Bazley's bounds for two particles on a 4-sphere, with van der Waals repulsion

Two spin-½ fermions on the surface of a 4-sphere in ℝ⁵ have H = −½(∇₁² + ∇₂²) + V, with V = 80/r⁶ along the chord r, for unit radius. E is the lowest level of symmetry ¹Fᵉ, whose states are functions of r times (ζ₁z₂ − ζ₂z₁)(ζ₁² − ζ₂²), with ζ = x + iy.

Bounds are rounded outwards (lower ones down, upper ones up); a tiny safety margin can shift even round values. Gaps come from the printed numbers.

Write the state as f(r) times the free state with orbital momenta 1 and 3. On f, H = 11 + K + V, and means ⟨…⟩ have the weight r⁷(4 − r²)³ on [0, 2]. Here Krᵏ = ¼k(k + 14) rᵏ − k(k + 6) rᵏ⁻², so Kr² = −16 + 8r². ⟨Krᵏ⟩ = 0 gives ⟨r⁻⁶⟩ = 35/64, ⟨r⁻⁴⟩ = 7/16, ⟨r⁻²⟩ = 7/12, ⟨r²⟩ = 2, ⟨r⁴⟩ = 40/9, ⟨r⁶⟩ = 32/3, ⟨r⁸⟩ = 896/33 and ⟨r¹⁰⟩ = 7168/99.

K has eigenfunctions f₀ = 1 and f₁ = 1 − (1/2)r², at 0 and 8, and ⟨f₁²⟩ = ⟨1 − r² + (1/4)r⁴⟩ = 1 − 2 + 10/9 = 1/9. If P projects on the first n, Schwarz's inequality gives Bazley's V ≥ P(PV⁻¹P)⁻¹P. K plus this smaller operator is an n × n matrix with all other levels untouched, so its levels are lower bounds. V⁻¹ = r⁶/80 needs
⟨f₀|r⁶|f₀⟩ = ⟨r⁶⟩ = 32/3
⟨f₀|r⁶|f₁⟩ = ⟨r⁶ − (1/2)r⁸⟩ = 32/3 − 448/33 = −32/11
⟨f₁|r⁶|f₁⟩ = ⟨r⁶ − r⁸ + (1/4)r¹⁰⟩ = 32/3 − 896/33 + 1792/99 = 160/99.
Normalized, V⁻¹ ≈ [[0.1333, −0.1091], [−0.1091, 0.1818]], which is inverted before rounding.
n = 1 gives the level 80/(32/3) ≈ 7.500 < 8, so E − 11 ≥ 7.500.
For n = 2, inverting and adding K gives [[14.7321, 8.8393], [8.8393, 18.8036]], with lowest eigenvalue 16.76785 − √(2.03575² + 8.8393²) ≈ 7.697 < 18, so E − 11 ≥ 7.697.

From above, ⟨1/r⁶ − (1/2)/r⁴⟩ = 35/64 − 7/32 = 21/64 and ⟨1/r⁶ − 1/r⁴ + (1/4)/r²⟩ = 35/64 − 7/16 + 7/48 = 49/192 give the Ritz matrix [[43.750, 78.750], [78.750, 191.750]], with lowest eigenvalue 117.75 − √(74² + 78.750²) ≈ 9.687. Here are the bounds on E − 11, with gaps relative to V's shift of this level, about 7.92.
n | lower | upper | gap
1 | 7.500 | 43.751 | 458%
2 | 7.697 | 9.688 | 25%
4 | 7.920 | 7.943 | 0.29%
8 | 7.92424 | 7.92449 | 0.0032%
16 | 7.92427102 | 7.92427116 | 1.8×10⁻⁶%
32 | 7.92427106784 | 7.92427106785 | 1.3×10⁻¹⁰%
Altogether 18.92427106784 ≤ E ≤ 18.92427106785.